Closed-form bounds for the Heawood graph in the Hubbard model

The 14 sites have one orbital each, and the 21 bonds are 1–2–…–14, 1–6, 1–14, 2–11, 3–8, 4–13, 5–10, 7–12 and 9–14. The Hamiltonian is H = −t Σ hᵢⱼ + U Σ nᵢ↑nᵢ↓, where hᵢⱼ = Σσ (c†ᵢσ cⱼσ + h.c.) hops along a bond. Here t = 1 and U = 2.4, so energies are in units of t.

We bracket E₀, the lowest energy of this finite lattice model with 14 electrons, from the bond graph and its spectrum. Working figures are rounded, while bounds come from interval arithmetic.

Bounds are rounded outwards (lower ones down, upper ones up), and working figures to the nearest. Gaps and percentages come from the printed bounds.

The graph is bipartite, with the seven sites 1, 3, 5, 7, 9, 11 and 13 on one sublattice and seven on the other, so by Lieb's theorem the ground state has spin 0. Its adjacency matrix A has no zero eigenvalues, and the eigenvalues are ±x, where y = x² solves y⁷ − 21y⁶ + 168y⁵ − 700y⁴ + 1680y³ − 2352y² + 1792y − 576 = 0. So x = 3 and 1.4142 (six times). Dropping the repulsion gives E₀ ≥ −2Σx ≥ −22.971.

At half filling the repulsion equals 1.2Σ(nᵢ − 1)². Give each site all of its repulsion and half of each hop. Its d neighbours act as one orbital with hopping √d/2, so that star's lowest energy is 0.6 − √(0.36 + d). With 14 of degree 3, E₀ ≥ −14×1.2331 = −17.2634.

Langer and Mattis's bound splits H − 8.4 by spin, into two copies of Tσ + 0.6Σsᵢ(nᵢσ − ½), where Tσ is one spin's hopping and sᵢ = 2nᵢ,−σ − 1 = ±1 is conserved. With s the diagonal matrix of those signs, each is at least −½tr√(A² + 0.36 − 0.6(As + sA)). Changing sign on one sublattice reverses only the last term, so by concavity it can be dropped:
E₀ ≥ 8.4 − tr√(A² + 0.36) ≈ 8.4 − 2(3.0594 + 6×1.5362) = −16.1532, and the certified bound is E₀ ≥ −16.154.

From above, the free determinant has double occupancy 1/4 on each site, so E₀ ≤ 8.4 − 2Σx ≤ −14.570.

The free determinant Φ can also be mixed with Σ(nᵢ↑ − ½)(nᵢ↓ − ½)Φ. Φ's bond orders pᵢⱼ = (sign A)ᵢⱼ are 0.547 (1–2) up to symmetry. Before rounding, they have Σp⁴ = 1.8974 over all pairs and Σp³ = 3.4355 over bonds. By Wick's theorem the new state has norm² v = (14 + 2×1.8974)/16 = 1.1122, and lies (22.9704 + 2×3.4355)/(4v) = 6.7077 above Φ. This two-state mixture has about −14.5704 + 3.35385 − √(3.35385² + 5.76v), and gives E₀ ≤ −15.418.

With the two-state mixture, −16.154 ≤ E₀ ≤ −15.418, a gap of 4.8% of that state's binding energy from separate sites. The ground state is also a trial state at any other U′, with energy E₀ + (U′ − 2.4)D, where D = Σ⟨nᵢ↑nᵢ↓⟩. Langer and Mattis's bound is −21.292 at U′ = 0.5 and −12.344 at U′ = 4.5, so (−12.344 + 15.418)/2.1 ≤ D ≤ (−15.418 + 21.292)/1.9. The mean double occupancy D/14 therefore lies between 0.104 and 0.221.